Magnetization steps of spins 3/2 on a polyhedron of 12 triangles and 1 hexagon

All 10 sites have spin s = 3/2. H = Σ J Sᵢ·Sⱼ over 21 bonds:
J = 1 on the path 1–2–…–10, 1–3, 1–8, 2–8, 2–9, 3–5, 3–9, 4–6, 5–9, 6–9, 6–10, 7–10, 8–10
Bound the lowest energy E(S) of each total spin. With M the total Sᶻ, which M are provably the ground state's in H − hM?

Bounds on E(S) are rounded outwards (lower ones down, upper ones up), and the largest ε is rounded up. Gaps, steps and percentages come from the printed numbers.

The polarized state has E(15) = 21×2.25 = 47.25. A magnon Σ uᵢS⁻ᵢ lowers this by ε if εuᵢ = Σⱼ J sⱼ(uᵢ − uⱼ). Here Σⱼ J sⱼ is 4.5 on {1,4,7}, 6 on {2,5,10}, 7.5 on {3,6,8} and 9 on {9}, which leads to ε(ε³ − 18ε² + 99ε − 621/4)²(ε³ − 27ε² + 234ε − 2565/4) = 0. The largest ε is the top root of ε³ − 27ε² + 234ε − 2565/4, just under 11.5127. With each spin split into 2s spins 1/2, magnons are bosons whose hard cores and SᶻSᶻ repulsion (J > 0) only raise the energy, so E(15 − k) ≥ 47.25 − 11.5127k, and ε is the saturation field.

For S = 6, split H − (642/137)M into solvable pieces and their symmetry images, whose minima add up to a lower bound. S(A) sums the spins on the sites A, and a ⊗ b → c gives the sizes of two spins and of their sum. M′ is a piece's own M:
  (11/137) S₁·S₂ − (33/137)M′ is least at 3/2 ⊗ 3/2 → 2: (11/137)×(−3/4) − (33/137)×2 = −297/548; likewise S₄·S₅ and S₇·S₁₀
  (54/137) S₃·S(1,4) − (135/137)M′ is least at 3/2 ⊗ 3 → 3/2: (54/137)×(−6) − (135/137)×(3/2) = −1053/274; likewise S₆·S(4,7) and S₈·S(1,7)
  (3/274) S₃·S(1,2,4) − (6/137)M′ is least at 3/2 ⊗ 9/2 → 3: (3/274)×(−33/4) − (6/137)×3 = −243/1096; likewise S₃·S(1,4,5), S₆·S(4,5,7), S₆·S(4,7,10), S₈·S(1,2,7) and S₈·S(1,7,10)
  (9/274) S₃·S(1,2,4,9) is least at 3/2 ⊗ 6 → 9/2: (9/274)×(−21/2) = −189/548 [6 images]
  (8/137) S₃·S(1,2,4,5,9) is least at 3/2 ⊗ 15/2 → 6: (8/137)×(−51/4) = −102/137; likewise S₆·S(4,5,7,9,10) and S₈·S(1,2,7,9,10)
  (17/137) S₉·S(2,5,10) − (102/137)M′ is least at 3/2 ⊗ 9/2 → 5: (17/137)×(3/4) − (102/137)×5 = −1989/548
  (63/274) S(1,2,3)² − (315/274)M′ is least at spin 3/2: (63/274)×(15/4) − (315/274)×(3/2) = −945/1096; likewise S(1,2,8)², S(3,4,5)², S(4,5,6)², S(6,7,10)² and S(7,8,10)²
  (30/137) S(2,3,9)² − (90/137)M′ is least at spin 1/2: (30/137)×(3/4) − (90/137)×(1/2) = −45/274; likewise S(2,8,9)², S(3,5,9)², S(5,6,9)², S(6,9,10)² and S(8,9,10)²
Bonds in several pieces get their full J: 2×63/137 + 11/137 = 1 on 1–2; 63/137 + 54/137 + 8/137 + 2×9/274 + 2×3/274 = 1 on 1–3; 63/137 + 60/137 + 8/137 + 9/274 + 3/274 = 1 on 2–3; 2×60/137 + 17/137 = 1 on 2–9; 2×60/137 + 8/137 + 2×9/274 = 1 on 3–9 (and bonds equivalent by symmetry). The pieces' fields total 2×315/274 + 2×135/137 + 33/137 + 4×6/137 = 642/137 on 1, 4, 7; 2×315/274 + 102/137 + 2×90/137 + 33/137 + 2×6/137 = 642/137 on 2, 5, 10; 2×315/274 + 135/137 + 2×90/137 + 2×6/137 = 642/137 on 3, 6, 8; 102/137 + 6×90/137 = 642/137 on 9. Subtract the squares' s(s+1) terms, 16605/548. The sum is −3×297/548 − 3×1053/274 − 6×243/1096 − 6×189/548 − 3×102/137 − 1989/548 − 6×945/1096 − 6×45/274 − 16605/548 = −32265/548, so at M = S, E(S) ≥ −32265/548 + (642/137)S.

A moment bound minimizes ⟨H⟩ requiring only ⟨O†O⟩ ≥ 0 for spin polynomials O of a given degree (at degree 3, scalars and vectors on connected sites), and that S² acts as S(S+1) in the moments used. From degree 2 it also uses two facts about a sector's lowest state: ⟨[H, Sᵢ·Sⱼ×Sₖ]⟩ = 0, and ⟨[O, [H, O]]⟩ ≥ 0 for O = Σ c Sᵢ·Sⱼ. At S = 6 the sizes are 12 (<0.1 s), 216 (0.2 s) and 1687 (4 s) moments. Certified bounds on E(S), with the pieces retuned for each S:
S | multiplets | magnons ≥ | pieces ≥ | degree 1 ≥ | degree 2 ≥ | degree 3 ≥ | trial ≤
14 | 9 | 35.737 | 34.568 | 18.223 | 35.665 | 35.737 | 35.738
13 | 45 | 24.224 | 23.504 | 8.388 | 25.123 | 25.286 | 25.289
12 | 165 | 12.711 | 13.302 | −0.680 | 15.599 | 15.841 | 15.851
11 | 485 | 1.199 | 3.450 | −9.004 | 6.991 | 7.271 | 7.287
10 | 1197 | −10.314 | −4.515 | −16.600 | −0.824 | −0.537 | −0.517
9 | 2553 | −21.827 | −12.289 | −23.478 | −7.886 | −7.620 | −7.597
8 | 4785 | −33.339 | −19.699 | −29.648 | −14.215 | −13.992 | −13.971
7 | 7965 | −44.852 | −25.515 | −34.728 | −19.820 | −19.661 | −19.645
6 | 11,845 | −56.365 | −30.761 | −37.786 | −24.684 | −24.624 | −24.620
5 | 15,753 | −67.877 | −35.360 | −39.907 | −27.623 | −27.440 | −27.424
4 | 18,657 | −79.390 | −38.250 | −41.247 | −29.582 | −29.301 | −29.263
3 | 19,425 | −90.903 | −40.350 | −41.932 | −30.741 | −30.393 | −30.334
2 | 17,225 | −102.416 | −40.500 | −42.046 | −31.280 | −30.903 | −30.835
1 | 11,925 | −113.928 | −40.500 | −41.625 | −31.296 | −30.919 | −30.845
0 | 4269 | −125.441 | −40.500 | −40.236 | −30.809 | −30.446 | −30.387

Relative to the spectrum's width, about 47.25 + 30.845 = 78.095, the worst gaps to the trial energies are 122% for magnons (at S = 0), 13% for pieces (at S = 0), 22% for degree 1 (at S = 14), 0.58% for degree 2 (at S = 1) and 0.095% for degree 3 (at S = 1).

M = S is lowest wherever its trial energy − hS is below the lower bound − hS′ of every other spin S′. That proves these steps below saturation:
  M = 2 between h = −30.835 + 30.919 = 0.084 and −30.393 + 30.835 = 0.442
  M = 3 between h = −30.334 + 30.903 = 0.569 and −29.301 + 30.334 = 1.033
  M = 4 between h = −29.263 + 30.393 = 1.13 and −27.44 + 29.263 = 1.823
  M = 5 between h = −27.424 + 29.301 = 1.877 and −24.624 + 27.424 = 2.8
  M = 6 between h = −24.62 + 27.44 = 2.82 and −19.661 + 24.62 = 4.959
  M = 7 between h = −19.645 + 24.624 = 4.979 and −13.992 + 19.645 = 5.653
  M = 8 between h = −13.971 + 19.661 = 5.69 and −7.62 + 13.971 = 6.351
  M = 9 between h = −7.597 + 13.992 = 6.395 and −0.537 + 7.597 = 7.06
  M = 10 between h = −0.517 + 7.62 = 7.103 and 7.271 + 0.517 = 7.788
  M = 11 between h = 7.287 + 0.537 = 7.824 and 15.841 − 7.287 = 8.554
  M = 12 between h = 15.851 − 7.271 = 8.58 and 25.286 − 15.851 = 9.435
  M = 13 between h = 25.289 − 15.841 = 9.448 and 35.737 − 25.289 = 10.448
  M = 14 between h = 35.738 − 25.286 = 10.452 and 47.25 − 35.738 = 11.512
The widest of these, at 2/5 of the full M, spans 19% of the saturation field. With the upper and lower bounds swapped, the same test shows that S = 0 is never lowest at any h ≥ 0. The table leaves M = 1 undecided.